Driven two-photon Jaynes–Cummings model with a Kerr term: lowest level of a sector

A doublet (σz = ±1, σ₊ = σ₋† = |↑⟩⟨↓|) couples to an untruncated oscillator a. In units of a's quantum,
H = a†a + 0.5σz + 0.5a†²a² + 0.4(a²σ₊ + a†²σ₋) + 1.5(σ₊ + σ₋).
Enclose the lowest energy E among the states that H connects to |0,↓⟩ (no quanta).

Bounds are rounded outwards (lower ones down, upper ones up). Gaps, misses and percentage errors come from the printed numbers.

a²σ₊ annihilates |0,↓⟩, and σ₊ and a†²σ₋ alternately generate |0,↓⟩, |0,↑⟩, |2,↓⟩, |2,↑⟩, |4,↓⟩, …. In this chain d(n) = ⟨n|H|n⟩ and β(n) = ⟨n−1|H|n⟩², counting sites from 0.
|2j,↓⟩: d(2j) = 2j − 0.5 + 0.5(2j)(2j−1) = 2j² + j − 0.5, β(2j) = 0.16(2j)(2j−1).
|2j,↑⟩: d(2j+1) = 2j + 0.5 + 0.5(2j)(2j−1) = 2j² + j + 0.5, β(2j+1) = 2.25.
Thus d = −0.5, 0.5, 2.5, 3.5, 9.5, 10.5, 20.5, 21.5, … and β = 0, 2.25, 0.32, 2.25, 1.92, 2.25, 4.8, 2.25, ….

For any weight q > 0, a link can lower the energy by at most qψ(n)² + (β/q)ψ(n−1)², by a completed square. So H ≥ diag R, with R(n) = d(n) − q(n) − β(n+1)/q(n+1) and q(0) = 0. The weights q(2j) = 1.25(2j) and q(2j+1) = 2 give
R(2j) = 2j² + j − 0.5 − 1.25(2j) − 1.125 = 2j² − 1.5j − 1.625,
R(2j+1) = 2j² + j + 0.5 − 2 − 0.128(2j+1) = 2j² + 0.744j − 1.628.
So R = −1.625, −1.628, −1.125, 1.116, 3.375, … and E ≥ R(1) = −1.628.

Now keep sites 0 to 3 exact. For the tail, q(2j) = 1.6(2j) and q(2j+1) = 4 give
R(2j) = 2j² + j − 0.5 − 1.6(2j) − 0.5625 = 2j² − 2.2j − 1.0625,
R(2j+1) = 2j² + j + 0.5 − 4 − 0.1(2j+1) = 2j² + 0.8j − 3.6.
Beyond site 3, R(n) ≥ R(4) = 2.5375 ≥ x = −1.613, so there the pivots of H − x, eliminated inwards by p(n) = d(n) − x − β(n+1)/p(n+1), are at least q(n). From q(4) = 6.4, rounding down:
p(3): 5.113 − 1.92/6.4 → 4.813
p(2): 4.113 − 2.25/4.813 → 3.645
p(1): 2.113 − 0.32/3.645 → 2.025
p(0): 1.113 − 2.25/2.025 → 0.001
All are positive, so E ≥ −1.613. The state ψ = (50, −37, 6, −2) has Σψ² = 3909 and Σdψ² = −1250 + 684.5 + 90 + 14 = −461.5, and the links subtract 2(1850√2.25 + 222√0.32 + 12√2.25) ≥ 5837.1, so ⟨H⟩ ≤ (−461.5 − 5837.1)/3909 ≤ −1.611.

The coupling lowers the level by S = d(0) − E ≈ 1.11. Each row is a separate certificate, whose pivots keep more digits than the worked ones.
last site kept | lower (pivots) | upper (chain cut there) | gap/S | time
1 | −1.617 | −1.581 | 0.032 | 3 ms
2 | −1.6126 | −1.6082 | 0.0040 | 3 ms
3 | −1.61172 | −1.61148 | 2.2e-4 | 3 ms
4 | −1.6116199 | −1.6116127 | 6.5e-6 | 3 ms
5 | −1.61161509 | −1.61161498 | 9.9e-8 | 4 ms
6 | −1.6116150244 | −1.6116150231 | 1.2e-9 | 4 ms

The bound −1.628 misses by 1.5% of S, of which 51% is ⟨R⟩ − R(1) and 49% the dropped squares. Uncertified, ⟨a†a⟩ ≈ 0.0184 and ⟨σz⟩ ≈ −0.296.

Second-order perturbation theory about site 0 gives −0.5 − 2.25/1 ≈ −2.750, which is too low by 103% of S. Fourth order adds (2.25/1²)(2.25/1 − 0.32/3) ≈ 4.823, and the sum, 2.073, is too high by 332% of S.

With the couplings scaled by λ, new round weights, and the miss and S taken from each row's upper bound:
λ | bound from the least R | E | its miss/S
0.25 | −0.6875 | [−0.6257, −0.6256] | 49%
0.5 | −0.9500 | [−0.9069, −0.9068] | 11%
1.5 | −2.525 | [−2.378, −2.377] | 7.9%
2 | −3.500 | [−3.174, −3.173] | 12%
3 | −5.000 | [−4.829, −4.828] | 4.0%